A stack of three layers of electrons

Fermions with the Coulomb interaction fill parallel planes, each with density 1/(πr_s²) and a neutralizing background in that plane, with no tunnelling. In Hartree units, we bound the ground-state energy per particle, ε, for d = 0.5, 1 and 2.

Layer | Height z | Charge | r_s | Flavours | Principal masses
1 | 0 | −1 | 1 | 2 | 2
2 | d | −1 | 0.8 | 2 | 5
3 | 3d | −1 | 1 | 2 | 5, 10

Bounds on ε are rounded outwards (lower ones down, upper ones up). Gaps and the trial's gain come from the printed numbers.

A layer with ν flavours has kinetic energy at least t = 1/(ν m r_s²), and its Fermi sea has the exchange energy −8/(3π√ν r_s), with m the masses' geometric mean and exchange reduced by the ellipse. From above, each layer is independently a sea, a polarized sea or a crystal (a polarized determinant of Gaussians on a triangular lattice). Let x be its share of the particles.

Layer | Share x | t | Exchange | Best state | Kinetic | Potential
1 | 16/57 | 0.25000 | −0.600 | sea | 0.2500 | −0.6002
2 | 25/57 | 0.15625 | −0.750 | crystal | 0.3936 | −1.1459
3 | 16/57 | 0.07071 | −0.596 | crystal | 0.1902 | −0.9182
So Σxt = 0.1586 and ε ≤ −0.632.

From below (Onsager, Lieb–Narnhofer), smear each charge of layer i, and its background, over a ball of radius Rᵢ, and let zᵢⱼ be the layers' distances. By Newton's theorem that can only lower repulsion. The smeared energy is positive, once the self-energies 3x/(5R) are added. A sheet's potential is −2πn|z|, so unsmearing the backgrounds costs xᵢ⟨|zᵢⱼ + h − h′| − zᵢⱼ⟩/r_s,j² for each ordered pair of layers, h and h′ being heights in their balls. Within a layer that's 18xR/(35r_s²). For hollow shells 3/5 and 18/35 become 1/2 and 2/3.

d = 0.5 | 1 | 2 | 3
R | 0.77 | 0.72 | 0.96
R/r_s | 0.77 | 0.90 | 0.96
self-energy | 0.2187 | 0.3655 | 0.1754
own background | 0.1112 | 0.2538 | 0.1386
The overlap 1–2 (0.77 + 0.72 > 0.5) costs 0.0609 and 2–3 (0.72 + 0.96 > 1) costs 0.0074. The remaining overlap 1–3 costs less than 0.0001. So ε ≥ 0.1586 − 0.7596 − 0.5036 − 0.0684, which certifies −1.173.

d = 1 | 1 | 2 | 3
R | 0.95 | 0.82 | 1.08
R/r_s | 0.95 | 1.0 | 1.1
self-energy | 0.1773 | 0.3209 | 0.1559
own background | 0.1371 | 0.2890 | 0.1559
The overlap 1–2 (0.95 + 0.82 > 1) costs 0.0107. So ε ≥ 0.1586 − 0.6541 − 0.5820 − 0.0107, which certifies −1.089.

d = 2 | 1 | 2 | 3
R | 1.08 | 0.86 | 1.08
R/r_s | 1.1 | 1.1 | 1.1
self-energy | 0.1559 | 0.3060 | 0.1559
own background | 0.1559 | 0.3031 | 0.1559
No two layers' balls overlap. So ε ≥ 0.1586 − 0.6178 − 0.6149, which certifies −1.075.

ε ≥ | d = 0.5 | d = 1 | d = 2
equal shells | −1.243 (R = 0.63) | −1.147 (R = 0.72) | −1.131 (R = 0.78)
unequal shells | −1.230 | −1.138 | −1.123
unequal balls | −1.173 | −1.089 | −1.075
best gap/0.791, the trial's gain over Σxt | 68% | 58% | 56%